The least kinetic energy at given moments

(a) A state of a particle on the line has ⟨t⟩ = 0, ⟨t²⟩ = 239/581, ⟨t³⟩ = 0 and ⟨t⁴⟩ = 467/1743, where t = tanh x. Bound the least possible value T of ‖∇ψ‖² for such a state, with ‖ψ‖ = 1.
(b) As in (a), with ⟨t²⟩ = 181/1067 and ⟨t⁴⟩ = 867/13871.

Bounds are rounded outwards (lower ones down, upper ones up). Percentage gaps come from the rounded numbers as printed.

(a) Every real W(x) gives T ≥ ⟨W′ − W²⟩. For W = ΣaᵢWᵢ that is a·b − a·Ma, with bᵢ = ⟨Wᵢ′⟩ and Mᵢⱼ = ⟨WᵢWⱼ⟩, and it is largest at Ma = b/2.

Take W₁ = 1:
  b₁ = 0
  M₁₁ = 1
That gains nothing.

Add W₂ = t:
  b₂ = ⟨−t² + 1⟩ = −239/581 + 1 = 342/581
  M₁₂ = ⟨t⟩ = 0
  M₂₂ = ⟨t²⟩ = 239/581
The best field is W = 171t/239, so T ≥ ((171/239)·(342/581))/2 > 0.2105.

Add W₃ = t²:
  b₃ = ⟨−2t³ + 2t⟩ = 0
  M₁₃ = ⟨t²⟩ = 239/581
  M₂₃ = ⟨t³⟩ = 0
  M₃₃ = ⟨t⁴⟩ = 467/1743
That gains nothing, as the odd moments vanish.

The given moments are those of ψ = (1 + t²/2)φ with φ = sech x, as follows from (n + 2)⟨tⁿ⁺¹⟩ = n⟨tⁿ⁻¹⟩ under φ². In those averages
  norm = ⟨t⁴/4 + t² + 1⟩ = 1/20 + 1/3 + 1 = 83/60
  kinetic = ⟨9t⁶/4⟩ = 9/28
so T ≤ (9/28)/(83/60) = 135/581 < 0.2324.

So 0.2105 ≤ T ≤ 0.2324, a gap of 9.4% of the upper bound.

(b) Take W₁ = 1:
  b₁ = 0
  M₁₁ = 1
That gains nothing.

Add W₂ = t:
  b₂ = ⟨−t² + 1⟩ = −181/1067 + 1 = 886/1067
  M₁₂ = ⟨t⟩ = 0
  M₂₂ = ⟨t²⟩ = 181/1067
The best field is W = 443t/181, so T ≥ ((443/181)·(886/1067))/2 > 1.0161.

Add W₃ = t²:
  b₃ = ⟨−2t³ + 2t⟩ = 0
  M₁₃ = ⟨t²⟩ = 181/1067
  M₂₃ = ⟨t³⟩ = 0
  M₃₃ = ⟨t⁴⟩ = 867/13871
That gains nothing, as the odd moments vanish.

The given moments are those of ψ = (1 + t²/2)φ with φ = sech³x, as follows from (n + 6)⟨tⁿ⁺¹⟩ = n⟨tⁿ⁻¹⟩ under φ². In those averages
  norm = ⟨t⁴/4 + t² + 1⟩ = 1/84 + 1/7 + 1 = 97/84
  kinetic = ⟨25t⁶/4 + 10t⁴ + 4t²⟩ = 125/924 + 10/21 + 4/7 = 1093/924
so T ≤ (1093/924)/(97/84) = 1093/1067 < 1.0244.

So 1.0161 ≤ T ≤ 1.0244, a gap of 0.81% of the upper bound.